A correlation in the Ising ferromagnet in a field on the bilayer Lieb lattice

The infinite bilayer Lieb lattice has sites A to F in each cell (x,y). The bonds are A–B, A–C, A–C(−1,0), A–E, A–E(0,−1), B–D, B–D(−1,0), B–F, B–F(0,−1), C–D, E–F and their translates, where a bare letter means cell 0. Each site has a spin + or −, and δᵢⱼ is 1 for equal spins and 0 otherwise, while uᵢ is 1 for + and 0 for −. The Boltzmann weight has a factor 2^δᵢⱼ for each bond and (4/3)^uᵢ for each site. Up to a shift of the energy's zero, that is H = −ΣJσᵢσⱼ − hΣσᵢ with βJ = 0.347 and βh = 0.144. Bound ⟨δᵢⱼ⟩ on sites B and D, averaged over the lattice's symmetries, in any periodic Gibbs state.

Bounds are rounded outwards (lower ones down, upper ones up), and the gaps between them come from the printed numbers.

Averaging over lattice symmetries keeps a state Gibbs. In a Gibbs state any finite set of free sites has Boltzmann probabilities given its boundary (the Dobrushin–Lanford–Ruelle equations), but the boundary's distribution is unknown. So any quantity's average lies between its least and greatest conditional mean, and terms that average to zero by symmetry may be added to it first. The tables give these conditional means, with one boundary state for each distinct row of means, and in each ⟨X⟩ is the wanted average.

Let site 0 = C be free, with the boundary 1 = A, 2 = A(1,0), 3 = D. Take X = (δ₀₁ + δ₀₂)/2, Y = u₀ and V = u₃. By symmetry ⟨Y⟩ = ⟨V⟩.
boundary | odds +:− | X | Y | V | X + (2/9)(Y − V)
+++ | 32:3 | 32/35 | 32/35 | 1 | 94/105
++− | 8:3 | 8/11 | 8/11 | 0 | 0.889
+−+ | 8:3 | 1/2 | 8/11 | 1 | 0.439
+−− | 2:3 | 1/2 | 2/5 | 0 | 0.589
−−+ | 2:3 | 3/5 | 2/5 | 1 | 0.467
−−− | 1:6 | 6/7 | 1/7 | 0 | 0.889
X is least at +−+ and +−−, so ⟨X⟩ ≥ 1/2. X + (2/9)(Y − V) is greatest at +++, so ⟨X⟩ ≤ 94/105.

Let sites 0 = C(−1,0) and 1 = A be free, with the boundary 2 = A(−1,0), 3 = D(−1,0), 4 = B, 5 = C, 6 = E, 7 = E(0,−1). Take X = δ₀₁, Y = δ₀₂, V = (δ₀₂ + δ₁₅ + δ₁₆ + δ₁₇ + δ₃₄)/5 and W = δ₃₄. By symmetry ⟨X⟩ = ⟨Y⟩, ⟨X⟩ = ⟨V⟩ and ⟨X⟩ = ⟨W⟩.
boundary | odds ++:+−:−+:−− | X | Y | V | W | X − (1/12)(X − Y) − (3/7)(X − V) + (1/8)(X − W) | X + (3/10)(X − Y) + (3/8)(X − V) − (1/39)(X − W)
++++++ | 1024:24:96:9 | 0.8959 | 0.9089 | 0.9646 | 1 | 0.913 | 0.869
+++++− | 256:24:24:9 | 265/313 | 280/313 | 0.75783 | 1 | 0.793 | 0.86951
++++−− | 64:24:6:9 | 73/103 | 88/103 | 327/515 | 1 | 0.653 | 0.700
+++−−− | 32:48:3:18 | 50/101 | 80/101 | 379/505 | 1 | 0.566 | 0.323
++−+++ | 256:24:24:9 | 265/313 | 280/313 | 224/313 | 0 | 0.900 | 0.860
++−++− | 64:24:6:9 | 73/103 | 88/103 | 261/515 | 0 | 0.723 | 0.723
++−+−− | 32:48:3:18 | 50/101 | 80/101 | 247/505 | 0 | 0.579 | 0.395
++−−−− | 32:192:3:72 | 8/23 | 224/299 | 0.680 | 0 | 0.567 | 0.094
+−++++ | 256:6:96:9 | 265/367 | 262/367 | 0.7183 | 0 | 0.810 | 0.707
+−+++− | 64:6:24:9 | 73/103 | 70/103 | 261/515 | 0 | 0.708 | 0.775
+−++−− | 16:6:6:9 | 25/37 | 22/37 | 2/5 | 0 | 0.635 | 0.786
+−+−−− | 8:12:3:18 | 26/41 | 20/41 | 22/41 | 0 | 0.659 | 0.698
+−−+++ | 64:6:24:9 | 73/103 | 70/103 | 437/515 | 1 | 0.730 | 0.673
+−−++− | 16:6:6:9 | 25/37 | 22/37 | 118/185 | 1 | 0.612 | 0.723
+−−+−− | 8:12:3:18 | 26/41 | 20/41 | 132/205 | 1 | 0.580 | 0.684
+−−−−− | 8:48:3:72 | 80/131 | 56/131 | 547/655 | 1 | 0.643 | 0.591
−+++++ | 256:6:96:9 | 265/367 | 105/367 | 0.8327 | 1 | 0.698 | 0.819
−++++− | 64:6:24:9 | 73/103 | 33/103 | 327/515 | 1 | 0.608 | 0.860
−+++−− | 16:6:6:9 | 25/37 | 15/37 | 104/185 | 1 | 313/555 | 0.808
−++−−− | 8:12:3:18 | 26/41 | 21/41 | 152/205 | 1 | 0.624 | 0.640
−+−+++ | 64:6:24:9 | 73/103 | 33/103 | 297/515 | 0 | 0.708 | 0.857
−+−++− | 16:6:6:9 | 25/37 | 15/37 | 2/5 | 0 | 0.619 | 0.843
−+−+−− | 8:12:3:18 | 26/41 | 21/41 | 92/205 | 0 | 0.624 | 0.724
−+−−−− | 8:48:3:72 | 80/131 | 75/131 | 87/131 | 0 | 0.707 | 0.586
−−++++ | 128:3:192:18 | 146/341 | 210/341 | 234/341 | 0 | 0.608 | 0.264
−−+++− | 32:3:48:18 | 50/101 | 66/101 | 247/505 | 0 | 0.568 | 0.437
−−++−− | 8:3:12:18 | 26/41 | 30/41 | 92/205 | 0 | 0.642 | 0.658
−−+−−− | 2:3:3:18 | 10/13 | 21/26 | 42/65 | 0 | 0.816 | 0.784
−−−+++ | 32:3:48:18 | 50/101 | 66/101 | 407/505 | 1 | 0.578 | 0.344
−−−++− | 8:3:12:18 | 26/41 | 30/41 | 132/205 | 1 | 0.601 | 0.611
−−−+−− | 2:3:3:18 | 10/13 | 21/26 | 47/65 | 1 | 0.724 | 0.781
−−−−−− | 2:12:3:72 | 74/89 | 75/89 | 416/445 | 1 | 0.856 | 0.794
X − (1/12)(X − Y) − (3/7)(X − V) + (1/8)(X − W) is least at −+++−−, so ⟨X⟩ ≥ 313/555. X + (3/10)(X − Y) + (3/8)(X − V) − (1/39)(X − W) is greatest at +++++−, so ⟨X⟩ ≤ 0.8696.

Using every such identity gives a linear program for the boundary states' probabilities. Each row below adds one set of free sites, which replaces any that it contains. Gaps are relative to |⟨δᵢⱼ⟩ − 1/2|, the distance from random states, which is 0.312 at the last row's midpoint.
region added | unknowns | ⟨δᵢⱼ⟩ ≥ | ⟨δᵢⱼ⟩ ≤ | gap | time
each single site | 18 | 0.683 | 0.881 | 63% | 0.01 s
C, D | 19 | 0.732 | 0.857 | 40% | 0.01 s
C(−1,0), A | 55 | 0.782 | 0.834 | 17% | 0.02 s
A, B | 89 | 0.786 | 0.833 | 15% | 0.03 s
C(−1,0), D(−1,0), A | 82 | 0.799 | 0.826 | 8.7% | 0.02 s
C(−1,0), A, C | 142 | 0.801 | 0.824 | 7.4% | 0.05 s
C(−1,0), D(−1,0), A, C | 130 | 0.804 | 0.821 | 5.4% | 0.04 s
C(−1,0), D(−1,0), A, C, D | 94 | 0.804 | 0.821 | 5.4% | 0.03 s
C(−1,0), D(−1,0), A, B, C, D | 58 | 0.806 | 0.820 | 4.5% | 0.04 s
E(0,−1), C(−1,0), D(−1,0), A, B, C, D | 160 | 0.8081 | 0.8157 | 2.4% | 0.3 s

In row 9, the range is [0.573, 0.869] from one region and its own symmetries alone, [0.754, 0.837] with identities between single sites and [0.802, 0.822] with those between pairs. The largest shifts, in total variation, that each neighbour alone can cause in a site's distribution sum to as much as 5×18/55 ≈ 1.64, so Dobrushin's criterion does not apply. With the weight 2^(δᵢⱼ) changed to w^(δᵢⱼ), row 9 gives [0.573, 0.584] at w = 5/4, [0.638, 0.664] at w = 3/2, [0.921, 0.959] at w = 3 and [0.755, 0.993] at w = 5.